Degenerate orbitals and ferromagnetism on an octahedron

N electrons have the one-particle Hamiltonian T for each spin, and a repulsion U > 0 on every site. Find the lowest eigenvalue E₀ and all ground states for
  (a) T = (c₁†c₂ + c₁†c₃ + c₁†c₄ + c₁†c₅ + c₂†c₃ + c₂†c₄ + c₂†c₆ + c₃†c₅ + c₃†c₆ + c₄†c₅ + c₄†c₆ + c₅†c₆ + h.c.); N = 2
  (b) T = (c₁†c₂ + c₁†c₃ + c₁†c₄ − c₁†c₅ + c₂†c₃ + c₂†c₄ + 2c₂†c₆ − c₃†c₅ + c₃†c₆ − c₄†c₅ + 2c₄†c₆ − c₅†c₆ + h.c.) + 3c₆†c₆; N = 2
  (c) T = (2c₁†c₂ + 2c₁†c₃ + c₁†c₄ + 2c₁†c₅ + c₂†c₃ + 2c₂†c₄ + 2c₂†c₆ + c₃†c₅ + 2c₃†c₆ + 2c₄†c₅ + c₄†c₆ + 2c₅†c₆ + h.c.) − 3c₃†c₃ − 3c₄†c₄; N = 2
  (d) T = (c₁†c₂ + c₁†c₃ + c₁†c₄ + c₁†c₅ + c₂†c₃ + c₂†c₄ + c₂†c₆ − c₃†c₅ − c₃†c₆ + c₄†c₅ + c₄†c₆ + c₅†c₆ + h.c.); N = 2

(a) With b = c₁ + c₂ + c₃, c₁ + c₄ + c₅, c₂ + c₄ + c₆, c₃ + c₅ + c₆, Σ b†b has T's hoppings and the diagonal (2, 2, 2, 2, 2, 2). So T = Σ b†b − 2Σ c†c, and as the squares and the repulsion are nonnegative, E₀ ≥ −2N = −4. Equality requires that no site is doubly occupied, and that all electrons are in orbitals that every b annihilates. These are spanned by
  φ₁ = (0, 1, −1, −1, 1, 0)
  φ₂ = (1, 0, −1, −1, 0, 1)
Filling each with spin up reaches the bound. Sites 5 and 6 belong to one orbital each, so in a ground state each orbital has just one electron. Where two orbitals overlap, avoiding double occupancy then makes their spins symmetric (Mielke and Tasaki). Some of the overlaps link φ₁ and φ₂ at site 3, so the ground states are one multiplet of spin 1, at E₀ = −4.

(b) With b = c₁ + c₂ + c₃, c₁ + c₄ − c₅, c₂ + c₄ + 2c₆, c₃ − c₅ + c₆, Σ b†b has T's hoppings and the diagonal (2, 2, 2, 2, 2, 5). So T = Σ b†b − 2Σ c†c, and E₀ ≥ −2N = −4. The null orbitals are
  φ₁ = (0, −1, 1, 1, 1, 0)
  φ₂ = (3, −1, −2, −3, 0, 2)
Sites 5 and 6 belong to one orbital each. Some of the overlaps link φ₁ and φ₂ at site 2, so the ground states are one multiplet of spin 1, at E₀ = −4.

(c) With b = 2c₁ + c₂ + c₃, c₁ + c₄ + 2c₅, 2c₂ + c₄ + c₆, c₃ + c₅ + 2c₆, Σ b†b has T's hoppings and the diagonal (5, 5, 2, 2, 5, 5). So T = Σ b†b − 5Σ c†c, and E₀ ≥ −5N = −10. The null orbitals are
  φ₁ = (0, 1, −1, −2, 1, 0)
  φ₂ = (1, 0, −2, −1, 0, 1)
Sites 5 and 6 belong to one orbital each. Some of the overlaps link φ₁ and φ₂ at site 3, so the ground states are one multiplet of spin 1, at E₀ = −10.

(d) With b = c₁ + c₂ + c₃, c₁ + c₄ + c₅, c₂ + c₄ + c₆, c₃ − c₅ − c₆, Σ b†b has T's hoppings and the diagonal (2, 2, 2, 2, 2, 2). So T = Σ b†b − 2Σ c†c, and E₀ ≥ −2N = −4. The null orbitals are
  φ₁ = (−1, 0, 1, 0, 1, 0)
  φ₂ = (0, −1, 1, 0, 0, 1)
Sites 5 and 6 belong to one orbital each. Overlaps link φ₁ and φ₂ at site 3, so the ground states are one multiplet of spin 1, at E₀ = −4.